Ground state of 3 logarithmic charges on the half-line x > −6 beside 2 fixed charges

3 classical unit charges move on the half-line x > −6, with the pair energy −ln|x − x′|. Each also has the energy U(x) = (1/2)x − 2 ln|x + 6| − ln|x|, from a uniform field, a charge 2 fixed at −6 and a charge 1 fixed at 0. Find the lowest energy E₀, and how many charges lie on each side of 0.

Bounds, including the cost of any other n, are rounded outwards (lower ones down, upper ones up). Gaps come from the printed bounds.

With the order fixed, and the number n of charges left of 0, every term is convex, so the energy lies above its tangent plane and a stationary point is that sector's minimum. Following Stieltjes, let y = Π(x − x_i). The force on x_i from the other mobile charges is y″/(2y′), and must equal U′ = 1/2 − 2/(x + 6) − 1/x. So (x² + 6x)y″ + (−x² + 12)y′ vanishes at all 3 zeros of y, and is a multiple of y. The leading power fixes the factor as −3x + λ, with λ still free.

Moving −3xy to the left leaves a tridiagonal eigenvalue problem for λ:
1 ↦ 3x
x ↦ 2x² + 12
x² ↦ x³ + 2x² + 36x
x³ ↦ 6x³ + 72x²
The leading minors of λ minus this matrix, by the three-term recursion, are
λ
λ² − 36
λ³ − 2λ² − 108λ + 72
λ⁴ − 8λ³ − 168λ² + 720λ + 2160

The last has 4 real roots. Each gives a y with a different n, as isolating its zeros in interval arithmetic shows, so every sector is covered. Σx and E use the unrounded zeros.
λ | Σx | zeros | n | E, at least
−11.201 | 17.201 | 1.566, 4.978, 10.657 | 0 | −15.4555
−2.101 | 8.101 | −3.943, 3.164, 8.879 | 1 | −18.1858
6 | 0 | −4.453, −2.37, 6.823 | 2 | −18.205277
15.301 | −9.301 | −4.775, −3.198, −1.328 | 3 | −15.5288
Each sector attains its E, so −18.205277 ≤ E₀ ≤ −18.205276, with n = 2. Any other n costs at least 0.019 more. For n = 2, y ≈ x³ − 36.00x − 72.00.

Cluster bounds, for comparison. Averaging over all subsets of m charges, E is 6/(m(m − 1)) times the mean energy of a subset in the weaker field tU, with t = (m − 1)/2. The same equation gives a subset's minimum. The last column is the gap per pair, relative to the unit coupling.
m | t | best positions | minimum | factor | lower bound | gap
2 | 1/2 | −3.889, 6.617 | −6.57605 | 3 | −19.729 | 51%